The mixture A₄B₂C₂ in a one-dimensional trap, with contact forces

Four bosons A of mass 6, two bosons B of mass 1 and two bosons C of mass 4 move in ℝ, each with p²/2m + ½mx² (ħ = ω = 1). A pair at distance r has V = 0.25δ(r) for AA, V = −0.5δ(r) for AB, V = −0.5δ(r) for AC, V = 0.25δ(r) for BB, V = −0.5δ(r) for BC and V = 0.25δ(r) for CC. E is the ground-state energy.

Bounds, including those on the pairs' levels, are rounded outwards (lower ones down, upper ones up). The gap and percentages come from the printed numbers.

The total mass is 24 + 2 + 8 = 34. Post's identity makes H − 1/2 a sum of pair terms ½wp² + ½kr² + V, with k = mm′/34 and w = (m + m′)²/(34mm′). For gδ(r) the lowest level is η√(wk), where 2Γ(¾ − η/2)/Γ(¼ − η/2) = −γ and γ = g/(w³k)^¼.
pair | number | k | w | √(wk) | γ | η | level ≥
AA | 6 | 18/17 | 2/17 | 0.3529 | 1.2269 | 0.9479 | 0.3345
AB | 8 | 3/17 | 49/204 | 0.20588 | −2.24842 | −2.48090 | −0.5108
AC | 8 | 12/17 | 25/204 | 0.29412 | −2.63363 | −3.43309 | −1.0098
BB | 1 | 1/34 | 2/17 | 0.05882 | 3.0052 | 1.1893 | 0.0699
BC | 4 | 2/17 | 25/136 | 0.147059 | −3.0410524 | −4.597473 | −0.6761
CC | 1 | 8/17 | 2/17 | 0.2353 | 1.503 | 1.0044 | 0.2363
So E ≥ 0.5 + 6 × 0.3345 − 8 × 0.5108 − 8 × 1.0098 + 0.0699 − 4 × 0.6761 + 0.2363 = −12.0560.

The internal kinetic energy of A₄, B₂ and C₂ can be reshared, since any normalized mix of pᵢ − P/N, pⱼ − P′/N′ and two species' relative momentum is conjugate to r, with P and P′ their total momenta. A share s from N bosons of total mass M gives like pairs w = 4s/M, and n unlike pairs √w = Σ√(s(N − 1)²/Mn) + √((M + M′)²/34MM′n). A gives 0.125 (was 12/17) to AA, 0.206 (was 1/17) to AB and 0.669 (was 4/17) to AC; B gives 0.617 (was 12/17) to AB, 0.005 (was 1/17) to BB and 0.378 (was 4/17) to BC; C gives 0.82 (was 12/17) to AC, 0.155 (was 1/17) to BC and 0.025 (was 4/17) to CC (0.16 s to optimize).
pair | w, rounded down | √(wk) | γ | η | level ≥
AA | 0.125 × 1/6 ≥ 0.020833 | 0.1485 | 4.494 | 1.2764 | 0.1895
AB | [√(0.206 × 3/64) + √(0.617 × 1/16) + √(169/3264)]² ≥ 0.27267 | 0.21936 | −2.04444 | −2.03440 | −0.4463
AC | [√(0.669 × 3/64) + √(0.82 × 1/64) + √(1/51)]² ≥ 0.18516 | 0.3615 | −1.93253 | −1.8062 | −0.6530
BB | 0.005 × 2 ≥ 0.010000 | 0.01715 | 19.09 | 1.4421 | 0.0247
BC | [√(0.378 × 1/8) + √(0.155 × 1/32) + √(25/544)]² ≥ 0.25134 | 0.17196 | −2.405074 | −2.85083 | −0.4903
CC | 0.025 × 1/2 ≥ 0.012500 | 0.07670 | 8.074 | 1.3679 | 0.1049
Now E ≥ 0.5 + 6 × 0.1895 − 8 × 0.4463 − 8 × 0.6530 + 0.0247 − 4 × 0.4903 + 0.1049 = −8.9890.

From above take exp(−½Σar²), with a = 0.88 for AA, 0.81 for AB, 2.7 for AC, −0.029 for BB, 0.71 for BC and 0.28 for CC. A pair has ⟨r²⟩ = (1/2)R and ⟨δ⟩ = 1/√(πR), where R is its resistance in a network of conductances a. Modes within A have stiffness 4 × 0.88 + 2 × 0.81 + 2 × 2.7 = 10.54, within B have stiffness 4 × 0.81 − 2 × 0.029 + 2 × 0.71 = 4.602 and within C have stiffness 4 × 2.7 + 2 × 0.71 + 2 × 0.28 = 12.78. Energies are rounded up.
pair | R | (1/4)a(1/m + 1/m′) | (1/4)kR | ⟨V⟩ | all such pairs
AA | 2/10.54 ≈ 0.1898 | 0.0734 | 0.0503 | 0.3238 | 2.6850
AB | (3/4)/10.54 + (1/2)/4.602 + 1/8.990 ≈ 0.291041 | 0.2363 | 0.0129 | −0.5228 | −2.1888
AC | (3/4)/10.54 + (1/2)/12.78 + 1/23.57 ≈ 0.1527 | 0.2813 | 0.0270 | −0.7218 | −3.3080
BB | 2/4.602 ≈ 0.4346 | −0.0145 | 0.0032 | 0.2140 | 0.2027
BC | (1/2)/4.602 + (1/2)/12.78 + 1/7.825 ≈ 0.2756 | 0.2219 | 0.0082 | −0.5373 | −1.2288
CC | 2/12.78 ≈ 0.1565 | 0.0350 | 0.0185 | 0.3566 | 0.4101
With the centre of mass, E ≤ −2.9278.

So −8.9890 ≤ E ≤ −2.9278. The gap 6.0612 is 42% of the trial state's Σ|⟨V⟩| = 14.6, and resharing closed 34% of Post's. Gaussians of the unrounded widths overshoot the reshared levels by totals of 1.2723 for AA, 1.3650 for AB, 2.0907 for AC, 0.1982 for BB, 0.7569 for BC and 0.2902 for CC, leaving 0.0879 for the trial state's extra kinetic energy and rounding. Attraction wins, as E is below the free 4. Without the trap this state has internal energy −4.103 or less, so some of the atoms bind by themselves.

Changing only AB gives:
V for AB | A's share to AB | Post | reshared | upper
0.5δ(r) | 0.014 | −6.133 | −2.660 | 2.602
−0.25δ(r) | 0.067 | −8.785 | −5.686 | −1.038
−δ(r) | 0.496 | −24.603 | −18.201 | −7.943